Gap at charge neutrality of a Dirac cone in a hexagonal superlattice with plane group p6mm

In the infinite plane, H = σ·p + U + mσz with p = −i∇ and

U = 0
m = 0.2 − 0.1 C₁
C₁ = cos x + cos y + cos(x − y)

The coordinates are the phases of the reciprocal basis vectors b₁ and b₂, the second anticlockwise of the first, and energies are in units of ħ|b₁| times the cone's velocity. Reciprocal vectors G = (h, j) have integer entries, and |G|² = h² + hj + j². Number the bands in order as …, −1, 1, …, continuing from the bare cones. Bound Δ = min E₁(k) − max E₋₁(k).

Bounds, including those on ‖W‖ and |k| below, are rounded outwards (lower ones down, upper ones up). Percentages and bounds on Δ come from the printed numbers.

Subdivision and term-by-term estimates bound the two entries of W = U + mσz: −0.1 ≤ 0.2 − 0.1 C₁ ≤ 0.36 and −0.36 ≤ −0.2 + 0.1 C₁ ≤ 0.1. So ‖W‖ ≤ 0.36.

H has no lowest level, so a truncated matrix A gives no bound by itself. In the window |E| < 0.62, and for |k| ≤ 0.578, an omitted wave keeps a margin d = |G| − 0.578 − 0.36 − 0.62. If every d is positive, the omitted block of H − E has an inverse between ±1/d, even while W is being switched on. So by the Schur complement, with N states kept, bands −1 and 1 lie between levels N/2 and N/2 + 1 of A − R and the same levels of A + R, where R = Σ W|p⟩⟨p|W/d over the omitted states. A bound counts only if it falls inside the window. Where a coarse search puts the edges:

states | least d | E₋₁ at Γ, in A | certified | E₁ at Γ, in A | certified
14 | (√3 − 0.578) − 0.98 ≈ 0.17 | −0.1947 | [−0.1956, −0.1937] | 0.1947 | [0.1937, 0.1956]
38 | (√7 − 0.578) − 0.98 ≈ 1.09 | −0.19472 | [−0.19472, −0.19471] | 0.19472 | [0.19471, 0.19472]

The lattice's symmetries, with the spin turned to match and time reversed for each reflection, leave 1/12 of the zone, a triangle with corners Γ = (0, 0), M = (1/2, 0) and K = (1/3, 1/3).

k | bare cones | E₋₁ | E₁
Γ | 0, 0 | [−0.195, −0.194] | [0.194, 0.195]
M | −0.50, 0.50 | [−0.484, −0.483] | [0.483, 0.484]
K | −0.58, 0.58 | [−0.532, −0.531] | [0.531, 0.532]

A is affine in k. On a triangle, the top Ritz value of A + R in the centre's states up to band −1 is convex, and so greatest at a corner. Six triangles give E₋₁ ≤ −0.185:

corners | top Ritz value there
Γ, (1/8, 0), (1/24, 1/24) | −0.185, −0.222, −0.205
(1/24, 1/24), (1/8, 0), (1/12, 1/12) | −0.203, −0.226, −0.237
(1/12, 1/12), (1/4, 0), (1/6, 1/6) | −0.233, −0.301, −0.335
(1/8, 0), (1/4, 0), (1/12, 1/12) | −0.226, −0.304, −0.233
(1/6, 1/6), M, K | −0.332, −0.461, −0.516
(1/4, 0), M, (1/6, 1/6) | −0.307, −0.475, −0.324

For E₁, add to A − R a large multiple of the projector on the centre's states up to band −1. By its rank, the least eigenvalue is still at most the level that bounds E₁. That is concave, and so least at a corner. Six triangles give E₁ ≥ 0.185:

corners | least eigenvalue there
Γ, (1/8, 0), (1/24, 1/24) | 0.185, 0.222, 0.205
(1/24, 1/24), (1/8, 0), (1/12, 1/12) | 0.203, 0.226, 0.237
(1/12, 1/12), (1/4, 0), (1/6, 1/6) | 0.233, 0.301, 0.335
(1/8, 0), (1/4, 0), (1/12, 1/12) | 0.226, 0.304, 0.233
(1/6, 1/6), M, K | 0.331, 0.461, 0.516
(1/4, 0), M, (1/6, 1/6) | 0.307, 0.474, 0.323

Conversely, E₋₁ ≥ −0.1947178 at Γ and E₁ ≤ 0.1947178 there too, so Δ ≤ 0.3894356. The slack is the distance to that, as a share of its size. Now bisect the worst cell repeatedly, each half keeping its parent's bound if that is better.

triangles | max E₋₁ ≤ | min E₁ ≥ | Δ ≥ | slack | time
6 + 6 | −0.185 | 0.185 | 0.370 | 5.0% | 79 ms
24 + 24 | −0.1947168 | 0.1947168 | 0.3894336 | 0.00051% | 0.3 s

So 0.3894336 ≤ Δ ≤ 0.3894356. Discarding the cells whose bounds rule them out puts the maximum within 0.0012 of Γ and the minimum within 0.0012 of Γ, up to symmetry.